Proving the ground-state spin of a dimer of corner-sharing t₂g ions with five electrons as the crystal field varies

The cluster has six orbitals and five electrons, with model parameters in eV:
- ions A and B: orbitals xz, yz and xy at ε = 0; U = 2, J = 0.3
Each atom has Σ εᵢnᵢ + U Σ nᵢ↑nᵢ↓, plus Kanamori's (U − 5J/2)nᵢnⱼ − 2J Sᵢ·Sⱼ + J(c†ᵢ↑c†ᵢ↓cⱼ↓cⱼ↑ + h.c.) for each pair of its orbitals. The hopping −t Σσ (c†ᵢσ cⱼσ + h.c.) has t = 0.7 for A(xz)–B(xz) and A(yz)–B(yz).

Let H(λ) be this Hamiltonian with λ eV added to the levels of A(yz) and B(yz). E(S) is the finite model's lowest energy with five electrons and total spin S. Which spin is lowest at each point of 0 ≤ λ ≤ 3?

Lower bounds are rounded down (after a tiny safety margin that can shift even round values), intervals where the spin is proved are rounded inwards, and those that contain a crossing outwards. Percentages come from the printed intervals.

Values on a grid prove nothing in between, but each E is a minimum of functions linear in λ, and so is concave. It therefore lies above the chord through any two lower bounds, between their points, and below the straight line ⟨H(λ)⟩ of any one trial state, whose slope is that state's occupation of the raised orbitals. The lower bounds below come from verified Cholesky factorizations (the numbers of multiplets are 210 for S = 1/2 and 84 for S = 3/2; 0.4 s in all), and the lines from the lowest state at each point, rounded upwards.

λ | E(1/2) ≥ | line above E(1/2) | E(3/2) ≥ | line above E(3/2) | other spins ≥
0 | 3.1152 | 3.1153 + 1.9899λ | 3.2355 | 3.2356 + 1.0051λ | 3.6999
0.14 | 3.3935 | 3.1156 + 1.9853λ | 3.3759 | 3.2356 + 1.0028λ | 3.8399
0.2 | 3.4801 | 3.2796 + 1.0029λ | 3.4361 | 3.2357 + 1.0027λ | 3.8999
0.5 | 3.7808 | 3.2799 + 1.002λ | 3.7368 | 3.2359 + 1.0019λ | 4.1999
1 | 4.2816 | 3.2804 + 1.0013λ | 4.2375 | 3.2364 + 1.0013λ | 4.6999
1.5 | 4.7821 | 3.2809 + 1.0009λ | 4.7380 | 3.2369 + 1.0009λ | 5.1999
1.58 | 4.8107 | 4.7689 + 0.0266λ | 4.8181 | 3.2369 + 1.0009λ | 5.2799
1.7 | 4.8136 | 4.7769 + 0.0217λ | 4.8766 | 4.8549 + 0.0128λ | 5.3999
2 | 4.8189 | 4.7903 + 0.0144λ | 4.8798 | 4.8612 + 0.0094λ | 5.6999
3 | 4.8280 | 4.8105 + 0.0059λ | 4.8862 | 4.8733 + 0.0044λ | 6.6999

The lines above E(1/2) from λ = 2 and 3 meet at λ ≈ 2.376, at a height of 4.8245. The nearest rival chord, under E(3/2), is at 4.8822 there and clears both ends too, so S = 1/2 on that whole interval. Between λ = 1.58 and 1.5, the chord under E(3/2) minus the line 4.7689 + 0.0266λ above E(1/2) goes from 0.007172 to −0.0708, which gives S = 1/2 from 1.58 down to 1.5727. Between λ = 1.5 and 1.58, the chord under E(1/2) minus the line 3.2369 + 1.0009λ above E(3/2) goes from 0.04385 to −0.007622, which gives S = 3/2 from 1.5 up to 1.5681. The points were chosen one at a time, each near the middle of a long stretch that was still open. Using every interval's chords and the lines from its two ends, they decide this much:

point added | proved | share of the range left open
0 and 3 | S = 1/2 on (0, 0.08) and (2.9, 3) | 94%
2 | S = 1/2 on (0, 0.1) and (1.93, 3) | 61%
1 | S = 1/2 on (0, 0.12) and (1.91, 3); S = 3/2 on (0.74, 1.09) | 48%
1.5 | S = 1/2 on (0, 0.12) and (1.78, 3); S = 3/2 on (0.74, 1.54) | 29%
0.5 | S = 1/2 on (0, 0.12) and (1.78, 3); S = 3/2 on (0.37, 1.54) | 16%
0.2 | S = 1/2 on (0, 0.12) and (1.78, 3); S = 3/2 on (0.15, 1.54) | 9.0%
1.7 | S = 1/2 on (0, 0.12) and (1.61, 3); S = 3/2 on (0.15, 1.55) | 3.0%
1.58 | S = 1/2 on (0, 0.121) and (1.573, 3); S = 3/2 on (0.147, 1.568) | 1.0%
0.14 | S = 1/2 on (0, 0.122) and (1.5727, 3); S = 3/2 on (0.1223, 1.5681) | 0.16%

The doublet and the quartet cross somewhere in 0.1220 ≤ λ ≤ 0.1223. At λ = 0.14 their lines' slopes are 1.9853 and 1.0028, so raising λ favours the quartet. The quartet and the doublet cross somewhere in 1.5681 ≤ λ ≤ 1.5727. At λ = 1.58 their lines' slopes are 1.0009 and 0.0266, so raising λ favours the doublet.